Rydberg blockade on an 11-site patch of the maple-leaf lattice, at detuning Δ = 4

11 atoms sit on a triangular grid of spacing 1 (dots are empty):
 .   .   .   1   .   .   .
   .   2   3   4   5   .
 6   7   8   .   9  10  11
A radius of 1.9 blockades 23 pairs: 1–2, 1–3, 1–4, 1–5, 2–3, 2–6, 2–7, 2–8, 3–4, 3–7, 3–8, 3–9, 4–5, 4–8, 4–9, 4–10, 5–9, 5–10, 5–11, 6–7, 7–8, 9–10, 10–11. No such pair may be doubly excited. In units of half the Rabi frequency, H = −Σ σˣᵢ − Δk on the allowed configurations, where k counts excited atoms and Δ = 4. Bound the lowest energy E₀.

Bounds, including those on Hψ/ψ, ⟨k⟩ and the cliques' levels, are rounded outwards (lower ones down, upper ones up). Widths come from the printed bounds.

Keeping the blockade only inside the cliques {1}, {2,3,7,8}, {4,5,9,10}, {6}, {11} enlarges the space, which can only lower the energy. Each clique is then a superatom whose drive grows as √size, with lowest level −(4 + √(16 + 4×4))/2 > −4.829 and −(4 + √(16 + 4×1))/2 > −4.237, so E₀ ≥ −2×4.829 − 3×4.237 = −22.369.

Off-diagonal elements are ≤ 0, so E₀ ≥ min Hψ/ψ for any ψ > 0 (Barta). The N(k) configurations with k excitations leave at most F(k) atoms free to be excited. Take ψ = 2.04ᵏ. Then Hψ/ψ (last column) is lowest for an excited set that leaves the most free:
k | N | such a set | its free atoms | F | −k/2.04 − 4k − 2.04F ≥
0 | 1 | {} | {1…11} | 11 | −22.44
1 | 11 | {6} | {1,3,4,5,8,9,10,11} | 8 | −20.82
2 | 32 | {6,8} | {1,5,9,10,11} | 5 | −19.19
3 | 25 | {1,6,8} | {9,10,11} | 3 | −19.6
4 | 7 | {1,6,8,9} | {11} | 1 | −20.01
5 | 1 | {1,6,8,9,11} | {} | 0 | −22.46
So this ψ gives E₀ ≥ −22.46. From above, ψ = 6.2ᵏ weights the rows by N×38.44ᵏ, mostly k = 3 (1.41%), k = 4 (15.18%) and k = 5 (83.36%). The unrounded weights give ⟨k⟩ ≥ 4.818, so E₀ ≤ −(4 + 2/6.2)⟨k⟩ ≤ −20.82.

Now let ψ be any function of k. Barta gives E₀ ≥ −21.31 if every ratio r(k) = ψ(k+1)/ψ(k) has F(k)r(k) ≤ 21.31 − 4k − k/r(k−1). Rounding each down:
  r(0) = 21.31/11 → 1.937
  r(1) = (21.31 − 4 − 1/1.937)/8 → 2.099
  r(2) = (21.31 − 8 − 2/2.099)/5 → 2.471
  r(3) = (21.31 − 12 − 3/2.471)/3 → 2.698
  r(4) = (21.31 − 16 − 4/2.698)/1 → 3.827
and finally 21.31 − 20 − 5/3.827 ≈ 0.0035 ≥ 0. This is a tridiagonal eigenproblem with squared off-diagonals (k+1)F(k) = 11, 16, 15, 12, 5. Rayleigh's upper bound replaces F(k) by its mean (k+1)N(k+1)/N(k), giving 11, 2²×32/11 ≈ 11.6, 3²×25/32 ≈ 7.03, 4²×7/25 ≈ 4.48, 5²×1/7 ≈ 3.57.

Or each excited atom brings its own factor:
atoms | neighbours | factor | true occupation ≈
6, 11 | 6: {2,7} | 3.99 | 0.95
1 | 1: {2,3,4,5} | 3.99 | 0.95
7, 10 | 7: {2,3,6,8} | 0.22 | 0.0001
8, 9 | 8: {2,3,4,7} | 3.98 | 0.95
2, 5 | 2: {1,3,6,7,8} | 0.22 | <0.0001
3, 4 | 3: {1,2,4,7,8,9} | 0.22 | <0.0001
Of the 77 configurations, none is worse than the first of these three:
  {3,6,10} excited, none free: −12 − 2/0.22 − 1/3.99 ≥ −21.342
  {3,5,6} excited, none free: −12 − 2/0.22 − 1/3.99 ≥ −21.342
  {1,7,10} excited, none free: −12 − 1/3.99 − 2/0.22 ≥ −21.342
So E₀ ≥ −21.342, against −22.46 with one factor.

Barta's and Rayleigh's bounds, each optimized separately, with parameters counted after symmetry and widths relative to the 1.181692 that driving provably gains below −20:
  ψ(k), from the two tridiagonal eigenvalues (5 parameters): [−21.3074, −20.8325], 40%
  a factor per excited atom (6 parameters): [−21.2549, −21.1816], 6.2%
  × a function of k (10 parameters): [−21.1866, −21.1816], 0.42%
  × a factor per free atom (15 parameters): [−21.18183, −21.18169], 0.012%
  × pair factors at distance 2 in the blockade graph (23 parameters): [−21.181698, −21.181692], <0.001%
  eigenvector (all 77 configurations): [−21.181693, −21.181692]

Eigenvectors also give E₀ ≥ −20.0018 at Δ = 3.75 and −22.3688 at 4.25. By concavity in Δ, the ground state's ⟨k⟩ lies between 4(21.181692 − 20.0018) = 4.719568 and 4(22.3688 − 21.181692) = 4.748432. So a measurement finds the one maximum independent set with probability ≥ ⟨k⟩ − 4 ≥ 0.719568 (numerically 0.76).